Is there a gap in a qubit chain with the moves 001 ↔ 010 and 011 ↔ 101?

Each site of an infinite chain has the states |0⟩, |1⟩, and H = Σhᵢ, where hᵢ acts on 3 consecutive sites as P₁ + P₂ + P₃, with orthogonal projectors on
P₁: 3|001⟩ + |010⟩
P₂: 2|011⟩ − |101⟩
P₃: the span of |100⟩, |110⟩, |111⟩
Bound Δ, the infimum of the positive spectrum over all finite defects and domain walls between zero-energy states.

All bounds are rounded outwards (lower ones down, upper ones up). The percentage width comes from the printed bounds, as does the percentage after “at least”, which is rounded down.

The moves conserve the count N(1). Up to period 3, the repeating pattern on which no term acts is 0.

Upper bounds. H maps a finite defect in such patterns only to other shapes and positions of it, and any positive level among these is at least Δ (z is the Bloch phase per step, tried at ±1). A search of hundreds of defects for low levels gave this example:
- …000 1 000… only hops, in steps of 1. On it 10H = 20 + 3z + 3z⁻¹. At z = −1 this is 7/5.

On 4 sites, h₁+h₂ splits the strings on which it acts into connected classes:
0001 0010 0100: [[9,3,0], [3,10,3], [0,3,11]]/10, characteristic polynomial (x − 1)(100x² − 200x + 81), eigenvalues (10 − √19)/10, 1, (10 + √19)/10
0011 0101: [[17,−1], [−1,3]]/10, characteristic polynomial 2x² − 4x + 1, eigenvalues (2 − √2)/2, (2 + √2)/2
0110 1001 1010: [[18,0,−4], [0,19,3], [−4,3,3]]/10, characteristic polynomial (x − 2)(25x² − 50x + 7), eigenvalues (5 − 3√2)/5, (5 + 3√2)/5, 2
0111 1011 1101: [[9,−2,0], [−2,5,−2], [0,−2,6]]/5, eigenvalues 3/5, 7/5, 2
1000: 1
1100 (and 2 more with this spectrum): 2

On 5 sites, h₁+h₂+h₃ has these lowest classes:
00001 00010 00100 01000: [[9,3,0,0], [3,10,3,0], [0,3,20,3], [0,0,3,11]]/10, characteristic polynomial (x − 1)(50x³ − 200x² + 236x − 81), eigenvalues 0.612, 1, 1.22, 2.17
00011 00101 00110 01001 01010: [[17,−1,0,0,0], [−1,12,0,3,0], [0,0,27,0,−1], [0,3,0,20,3], [0,0,−1,3,4]]/10, eigenvalues 0.338, 1.10, 1.71, 2.15, …
00111 01011 01101 10011 10101: [[27,−1,0,0,0], [−1,11,−4,0,0], [0,−4,20,0,−4], [0,0,0,27,−1], [0,0,−4,−1,5]]/10, characteristic polynomial 1250x⁵ − 11250x⁴ + 37675x³ − 56875x² + 36728x − 7594, eigenvalues 0.381, 0.976, 2.23, 2.70, …
01100 10001 10010 10100: [[28,0,0,−4], [0,19,3,0], [0,3,20,3], [−4,0,3,13]]/10, characteristic polynomial 500x⁴ − 4000x³ + 11545x² − 14180x + 6216, eigenvalues 1.09, 1.70, 2.30, 2.91
01110 10110 11001 11010: [[28,−4,0,0], [−4,20,0,−4], [0,0,29,3], [0,−4,3,13]]/10, characteristic polynomial (x − 2)(x − 3)(25x² − 100x + 78), eigenvalues (10 − √22)/5, 2, (10 + √22)/5, 3
10000: 1

A short certificate, checked exactly, is M = 0.93{h₁,h₂} + 0.07{h₂,h₃} + {h₁,h₃} + ΣᵢΣ_P aᵢ(P) Pᵢ ≥ 0, where h = ΣP:
projector | a₁, a₂, a₃ | 1 − Σa
P₁ | 0.1, 0.35, 0.01 | 0.54
P₂ | −1, 0.85, 0.61 | 0.54
P₃ | 0.2, 0.2, 0.06 | 0.54
The anticommutators have total weight 1 at each distance up to 2, as in H², and farther terms commute and have products ≥ 0. So the translates of M add up to at most H² − 0.54H, and Δ ≥ 0.54.

Lower bounds. Let εₘ be the least nonzero level of m consecutive terms with open ends. Terms more than 2 apart commute, so their products are ≥ 0, and ‖h‖ ≤ 1. Squaring the block and adding its translates, as Knabe did, then gives Δ ≥ (mεₘ − 2²)/(m − 2). Gosset and Mozgunov's weights j(m + 1 − j) on the terms give (275/252)(ε₉ − 123/275) at m = 9. More flexibly, a semidefinite program makes Σᵢⱼhᵢhⱼ/(m − |i − j|) − γΣhᵢ/m + Y⊗1 − 1⊗Y ≥ 0 on the block, where Y acts on the excited states of m − 1 terms, within each class of strings that they connect. Over all translates Y cancels and only distant products are missing, so H² ≥ γH and Δ ≥ γ.
m | largest matrix | εₘ ≥ | in the class of | Knabe | Gosset–Mozgunov | unknowns in Y | γ | seconds
3 | 5 | 0.3379 | 00011 | none | none | 25 | 0.688 | 0.07
4 | 9 | 0.4354 | 001110 | none | none | 75 | 1.02 | 0.1
5 | 14 | 0.6153 | 0000001 | none | none | 231 | 1.331 | 0.2
6 | 28 | 0.6153 | 00000001 | none | none | 763 | 1.39999 | 0.4
7 | 48 | 0.6153 | 000000001 | 0.0614 | none | – | not run | 0.05
8 | 90 | 0.6153 | 0000000001 | 0.153 | 0.0940 | – | not run | 0.1
9 | 165 | 0.6153 | 00000000001 | 0.219 | 0.183 | – | not run | 0.2

What mattered at m = 6. Each version of that inequality is limited by a worst block state (uncertified), whose products at distance 0, 1, … add up to about the best γ, in units of its energy. With Y = 0 it has ≈0, ≈0, <1, 2, 58, 40% of its energy on successive terms, whereas Y forces equal shares.
version | % of its energy in the leading parts of h | products by distance | γ
Y = 0 | P₁: 97, P₃: 3 | 1.000, −0.516, 0.072, ≈0, ≈0, ≈0 | 0.555
no products beyond distance 2 | P₂: 56, P₁: 42, P₃: 2 | 1.000, −0.534, 0.247 | 0.713
full | P₃: 71, P₁: 29 | 1.000, −0.457, 0.857, ≈0, ≈0, ≈0 | 1.39999

So 1.39999 ≤ Δ ≤ 7/5, a width of under 0.001% of the upper bound. The level ε₉ ≤ 0.6154, with ≈0, ≈0, ≈0, ≈0, ≈0, <1, 3, 58, 39% of its energy on successive terms, lies at least 56% below Δ: the ends put it inside the bulk gap.